Ground state of a quantum graph with three independent loops and eight Dirichlet ends

The wires are AB, AF, BC, BD, CE, DF, DG, EI, FH, GI, GJ, HK, JL, KL, AO, CO, EO, HO, IO, JO, KO, LO of length 1. On each, the Hamiltonian is −d²/dx². At an end marked O, ψ = 0. At the vertices A to L, ψ is continuous and its outgoing slopes add up to zero. Bound the lowest level λ₁.

Bounds are rounded outwards (lower ones down, upper ones up), and the tabulated energies are rounded up. Gaps come from the printed bounds.

The total length is 22, and every point has two routes to O that share no wire, so rearrangement onto an interval gives λ₁ ≥ π²/484 ≥ 0.0203.

The torsion function w solves −w″ = 1. Its vertex values, named after the vertices, obey Σ(own − neighbour's)/ℓ = Σℓ/2, summed over a vertex's wires, of lengths ℓ:

6A − 2B − 2F = 3
−2A + 6B − 2C − 2D = 3
−2B + 6C − 2E = 3
−2B + 6D − 2F − 2G = 3
−2C + 6E − 2I = 3
−2A − 2D + 6F − 2H = 3
−2D + 6G − 2I − 2J = 3
−2F + 6H − 2K = 3
−2E − 2G + 6I = 3
−2G + 6J − 2L = 3
−2H + 6K − 2L = 3
−2J − 2K + 6L = 3

So (A, B, C, D, E, F, G, H, I, J, K, L) = (861, 1071, 711, 1194, 615, 1065, 999, 693, 687, 669, 567, 561)/298.

wire | ℓ | w, with x from the first end | maximum | ∫w | ∫w²
AB | 1 | 861/298 + 359x/298 − x²/2 | 3.594 at B | 3.325 | 11.10
AF | 1 | 861/298 + 353x/298 − x²/2 | 3.574 at F | 3.315 | 11.03
BC | 1 | 1071/298 − 211x/298 − x²/2 | 3.594 at B | 3.073 | 9.57
BD | 1 | 1071/298 + 136x/149 − x²/2 | 4.011 at x = 136/149 | 3.884 | 15.10
CE | 1 | 711/298 + 53x/298 − x²/2 | 2.402 at x = 53/298 | 2.308 | 5.34
DF | 1 | 597/149 + 10x/149 − x²/2 | 4.009 at x = 10/149 | 3.874 | 15.02
DG | 1 | 597/149 − 23x/149 − x²/2 | 4.007 at D | 3.763 | 14.20
EI | 1 | 615/298 + 221x/298 − x²/2 | 2.339 at x = 221/298 | 2.268 | 5.15
FH | 1 | 1065/298 − 223x/298 − x²/2 | 3.574 at F | 3.033 | 9.33
GI | 1 | 999/298 − 163x/298 − x²/2 | 3.352 at G | 2.912 | 8.57
GJ | 1 | 999/298 − 181x/298 − x²/2 | 3.352 at G | 2.882 | 8.41
HK | 1 | 693/298 + 23x/298 − x²/2 | 2.328 at x = 23/298 | 2.197 | 4.84
JL | 1 | 669/298 + 41x/298 − x²/2 | 2.254 at x = 41/298 | 2.147 | 4.62
KL | 1 | 567/298 + 143x/298 − x²/2 | 2.018 at x = 143/298 | 1.976 | 3.91
AO | 1 | 861/298 − 356x/149 − x²/2 | 2.889 at A | 1.528 | 3.03
CO | 1 | 711/298 − 281x/149 − x²/2 | 2.386 at C | 1.276 | 2.10
EO | 1 | 615/298 − 233x/149 − x²/2 | 2.064 at E | 1.115 | 1.60
HO | 1 | 693/298 − 272x/149 − x²/2 | 2.326 at H | 1.246 | 2.00
IO | 1 | 687/298 − 269x/149 − x²/2 | 2.305 at I | 1.236 | 1.97
JO | 1 | 669/298 − 260x/149 − x²/2 | 2.245 at J | 1.206 | 1.88
KO | 1 | 567/298 − 209x/149 − x²/2 | 1.903 at K | 1.035 | 1.37
LO | 1 | 561/298 − 206x/149 − x²/2 | 1.883 at L | 1.025 | 1.35

For a positive function, the least value of −w″/w is a lower bound (Barta), so λ₁ ≥ 1/max w ≥ 0.2493. As a trial state, w gives λ₁ ≤ ∫w/∫w² ≈ 50.62/141.5, at most 0.3578.

Grounding one more vertex (ψ = 0 there) gives a lowest level of at most λ₂. The new torsion function peaks at 2.864 for A, 2.384 for B, 3.317 for C, 13/8 for D, 3.611 for E, 2.419 for F, 2.644 for G, 3.375 for H, 3.418 for I, 3.474 for J, 3.742 for K and 3.761 for L. With D grounded it has A = 3/2, B = 3/2, C = 3/2, E = 3/2, F = 3/2, G = 3/2, H = 3/2, I = 3/2, J = 3/2, K = 3/2, L = 3/2 and peaks on AB, on AF, on BC, on CE, on EI, on FH, on GI, on GJ, on HK, on JL and on KL, so Barta gives λ₂ ≥ 0.615.

With more digits, the energy of w is 50.6236/141.494 ≈ 0.35778, and its variance is 22/141.494 − 0.35778² ≈ 0.02748. Temple's bound is 0.35778 − 0.02748/(0.615 − 0.35778), so λ₁ ≥ 0.2509, above Barta's 0.2493. Each further step solves −v″ = w and replaces w by v. The table gives its energy and variance, and Temple's bound both with λ₂ ≥ 0.615 and with λ₂ ≥ 0.926, which an exact count of levels proves.

step | upper | variance | lower, with 0.615 | with 0.926 | smaller gap/upper | time so far
1 | 0.3578 | 0.02748 | 0.2509 | 0.3094 | 14% | <1 ms
2 | 0.34514 | 0.00094 | 0.3416 | 0.3435 | 0.48% | 3 ms
3 | 0.34401 | 9.6×10⁻⁵ | 0.34365 | 0.34384 | 0.049% | 6 ms
4 | 0.34388146 | 1.133×10⁻⁵ | 0.343839 | 0.343861 | 0.0059% | 9 ms